A spin glass with local fields on the square-octagon lattice, repeating every 36 sites

The infinite square-octagon lattice consists of the integer points (x, y) with exactly one coordinate divisible by 3, with metric R² = x² + y². Spins σ = ±1 have H = −Σ J σσ′ − Σ η σ, with bonds on the pairs at R² = 1 and those at 2. The couplings have periods (9,0) and (0,9). A cell's sites are a (1,0), b (2,0), c (4,0), d (5,0), e (7,0), f (8,0), g (0,1), h (3,1), i (6,1), j (0,2), k (3,2), l (6,2), m (1,3), n (2,3), o (4,3), p (5,3), q (7,3), r (8,3), s (0,4), t (3,4), u (6,4), v (0,5), w (3,5), x (6,5), y (1,6), z (2,6), A (4,6), B (5,6), C (7,6), D (8,6), F (0,7), G (3,7), K (6,7), L (0,8), M (3,8), N (6,8). Two letters name a bond, which may cross into the next cell. Unless listed, J = 1 and η = 0.

Sample 1: J = −1 on bh, gj, nt, yF, KN; η = −1 on b, B, M; η = 1 on f, o, A, F; η = −2 on d; η = 2 on a, k, m, v, y.
Sample 2: J = −1 on bh, gj, hk, il, kn, ms, sv, tw, wA, CK, DF; η = −1 on e, z; η = 1 on c, g; η = −2 on h, k, m, o, x, y.
Sample 3: J = −1 on bh, cM, eN, jm, lq, qu, xB, xC, AG, GM; η = −1 on s, z; η = 1 on c, o; η = −2 on b, k, v, x, B, C, G, K; η = 2 on l, n, q, w, y, A.
Sample 4: J = −1 on ag, cd, lq, ms, ot, vD; η = −1 on b, i, s, z; η = 1 on k; η = −2 on q, u, x; η = 2 on d, m, v, N.

Bound each sample's ground-state energy per cell, E₀, over all configurations of the infinite lattice.

Per cell, E = −S + 2W, where S is the sum of the strengths |J| and |η|, and W is that sum over the broken (positive) terms. A loop with a negative product of J, or a path [a…b] with a negative product of J and its two end fields, must break one of these terms. If such loops and paths are weighted so that those through each term add to at most its strength, their total weight is at most W. Those tried here repeat no letter, paths have at most 6 terms, and loops must close in the infinite lattice.

Sample 1 has S = 73. Its shortest candidates have 3 terms ([AB], [ab], [yF]), and the best weights give W ≥ 3. Breaking ab, yF, AB in every cell would pay for these, but gives bhcM no break. Allowing up to 4, 5, 6 terms (9, 29, 59 candidates) gives 5, 8, 9.
The certificate puts weight 1 on [ab], [yF], [AB], bhcM, knto, [agjm], [dNef], [yzGM], [dilpo]. So E₀ ≥ −73 + 2·9 = −55.
Setting σ = −1 only on b, c, d, M, N breaks ab, ch, di, eN, gj, nt, yF, GM, B (a single letter is a field), so W = 9 and E₀ = −55. The shortest loops and paths proved 33% of W.

Sample 2 has S = 70. Its shortest candidates have 3 terms ([ch], [hk]), and the best weights give W ≥ 2. Breaking ch, hk in every cell would pay for these, but gives jmsr no break. Allowing up to 4, 5, 6 terms (11, 17, 36 candidates) gives 8, 17/2, 9.
The certificate puts weight 1 on [hk], jmsr, vyFD, xBKC, [efg], [knm], [otwzy]; 1/2 on [ch], bhcM, [cMGz], [hbMGz]. So E₀ ≥ −70 + 2·9 = −52.
Setting σ = −1 only on h, j, k, l, m, o, p, q, r, u, v, w, x, y, z, C, D breaks ch, hk, mn, ot, rs, xB, yF, zG, e, so W = 9 and E₀ = −52. The shortest loops and paths proved 22% of W.

Sample 3 has S = 86. Its shortest candidates have 3 terms ([AB], [kn], [ko], [lq], [vy], [wz], [xB], [xC], [yz]), and the best weights give W ≥ 8. Breaking kn, ko, lq, vy, xB, xC, AB, z in every cell would pay for these, but gives dieN no break. Allowing up to 4, 5, 6, 8 terms (27, 65, 104, 109 candidates) gives 25/2, 13, 13, 14.
The certificate puts weight 1 on [ko], [kn], [vy], [wz], [xC], [xB], [AB], [bMG], [yzG], [lpuq]; 1/2 on [lq], dieN, jmsr, [nms], [qrs], [cdNK], efLFDCKN, efgjrqli. So E₀ ≥ −86 + 2·14 = −58.
Setting σ = +1 only on c, d, h, i, k, l, m, n, o, p, t, u, w, x, A, N breaks ei, ms, wz, AB, GM, KN, k, q, x, y, so W = 14 and E₀ = −58. The shortest loops and paths proved 57% of W.

Sample 4 has S = 73. Its shortest candidates have 3 terms ([di], [sv]), and the best weights give W ≥ 2. Breaking di, sv in every cell would pay for these, but gives agfL no break. Allowing up to 4, 5 terms (13, 23 candidates) gives 8, 9.
The certificate puts weight 1 on [di], [sv], agfL, jmsr, knto, lpuq, [bhk], [vyz], [xBKN]. So E₀ ≥ −73 + 2·9 = −55.
Setting σ = +1 only on d, e, f, g, i, j, k, l, m, n, o, p, v, N breaks fL, hk, jr, nt, pu, sv, vy, KN, i, so W = 9 and E₀ = −55. The shortest loops and paths proved 22% of W.

All this took 3 s.